Closed-walk bounds for the Kitaev model on the bond-decorated hyperhoneycomb lattice, K = (1, 2)

Spins 1/2, with their three Pauli matrices Γ, sit on the infinite hyperhoneycomb lattice with an extra site on every bond. Its 3D cell has ten sites (A1 to A4, B1, B2, C1 to C4), and C1(0,−1,0) is C1 shifted by (0,−1,0) cells. Each cell's twelve bonds form two symmetry classes:
class 1, K₁ = 1: A1–B1, A2–B2, A3–B1, A4–B2 (making three-site paths)
class 2, K₂ = 2: A1–C1, A1–C2, A2–C1(0,−1,0), A2–C2, A3–C3(0,0,1), A3–C4(−1,0,1), A4–C3, A4–C4 (making chains)
A site uses a different Γ for each of its bonds in H = Σ K ΓᵢΓⱼ. Bound the ground-state energy per site, e, without assuming a flux sector.

Bounds are rounded outwards (lower ones down, upper ones up). Gaps come from the printed bounds.

Kitaev's mapping turns H into free Majorana fermions with conserved bond signs uᵢⱼ = −uⱼᵢ = ±1. For the best signs, e = −⟨|ε|⟩/2, averaged over the eigenvalues ε of Mᵢⱼ = iKuᵢⱼ. Row sums show |ε| ≤ 5. The moments μₙ = ⟨εⁿ⟩ count closed walks, and odd loops cancel against their reverses. Let w₁ be the mean product of iu around these loops, from −1 (π flux) to 1:
w₁: A1–B1–A3–C3(0,0,1)–A4(0,0,1)–C4(0,0,1)–A3(1,0,0)–B1(1,0,0)–A1(1,0,0)–C2(1,0,0)–A2(1,0,0)–B2(1,0,0)–A4(1,0,0)–C3(1,0,0)–A3(1,0,−1)–C4–A4–B2–A2–C2, four 20-site loops a cell
With ΣK² = 9 at A1, 2 at B1 and 8 at C1,
  μ₂ = 36/5
  μ₄ = 456/5
  μ₆ = 1296
  μ₈ = 97056/5
  μ₁₀ = 1498176/5
  μ₁₂ = 23586432/5
  μ₁₄ = 376558848/5
  μ₁₆ = 6075142656/5
  μ₁₈ = 98817905664/5
  μ₂₀ = 1617999169536/5 + 65536w₁

Per cell, M maps the amplitudes of six B and C sites onto only four A sites, so 1/5 of the modes are zero in every sector. Leaving those out makes μ₀ = 4/5. Cauchy–Schwarz gives e ≥ −√(μ₀μ₂)/2 ≥ −1.2000. An even polynomial that touches t = |ε| from above at 2 and 4 uses more:
  2816 + 1200t² − 48t⁴ + t⁶ − 3456t = (t − 2)²(t − 4)²(44 + 12t + t²) ≥ 0.
Averaging gives 3456⟨|ε|⟩ ≤ 39056/5 for any flux. So e ≥ −2441/2160 > −1.1301.

For a trial sector, take u = 1 along each bond as listed, but −1 on A2–C2 and A3–C4(−1,0,1), repeated by (1,1,−2), (1,0,0) and (0,1,0). Then w₁ = −1, and this sector has μ₄ = 456/5 and μ₆ = 1296. Hölder's inequality gives e ≤ −√(μ₂³/μ₄)/2 ≤ −1.0115, and polynomials under |ε| of degree 8, 12, 16, 20 and 32 give −1.0845, −1.1043, −1.1115, −1.1146 and −1.1170. An uncertified band sum is −1.1173.

Any even polynomial above |ε| on [0, 5] bounds e from below once every loop is given its worst flux. A linear program picks one of each degree, and Sturm's theorem checks it. An entry keeps the bound of an earlier polynomial, of the same or a lower degree, where that is higher. The last two columns describe the uncertified optimum.
degree | loop types | e ≥ | relative gap to −1.1170 | touches at t | w₁
2 | 0 | −1.2000 | 7.4% | 3.0 | –
4 | 0 | −1.1617 | 4.0% | 2.6, 5.0 | –
6 | 0 | −1.1289 | 1.1% | 1.8, 3.8 | –
8 | 0 | −1.1254 | 0.75% | 1.7, 3.7, 5.0 | –
10 | 0 | −1.1203 | 0.30% | 1.4, 3.0, 4.0 | –
12 | 0 | −1.1196 | 0.23% | 1.3, 2.9, 4.0, 5.0 | –
14 | 0 | −1.1183 | 0.12% | 1.2, 2.4, 3.5, 4.1 | –
16 | 0 | −1.1181 | 0.098% | 1.1, 2.3, 3.4, 4.1, 5.0 | –
18 | 0 | −1.1177 | 0.063% | 1.0, 2.0, 3.0, 3.7, 4.1 | –
20 | 1 | −1.1176 | 0.054% | 1.0, 1.9, 2.9, 3.7, 4.1, 5.0 | −1

The best lower bound is the table's entry for degree 20, from a separate polynomial that isn't printed. So −1.1176 ≤ e ≤ −1.1170.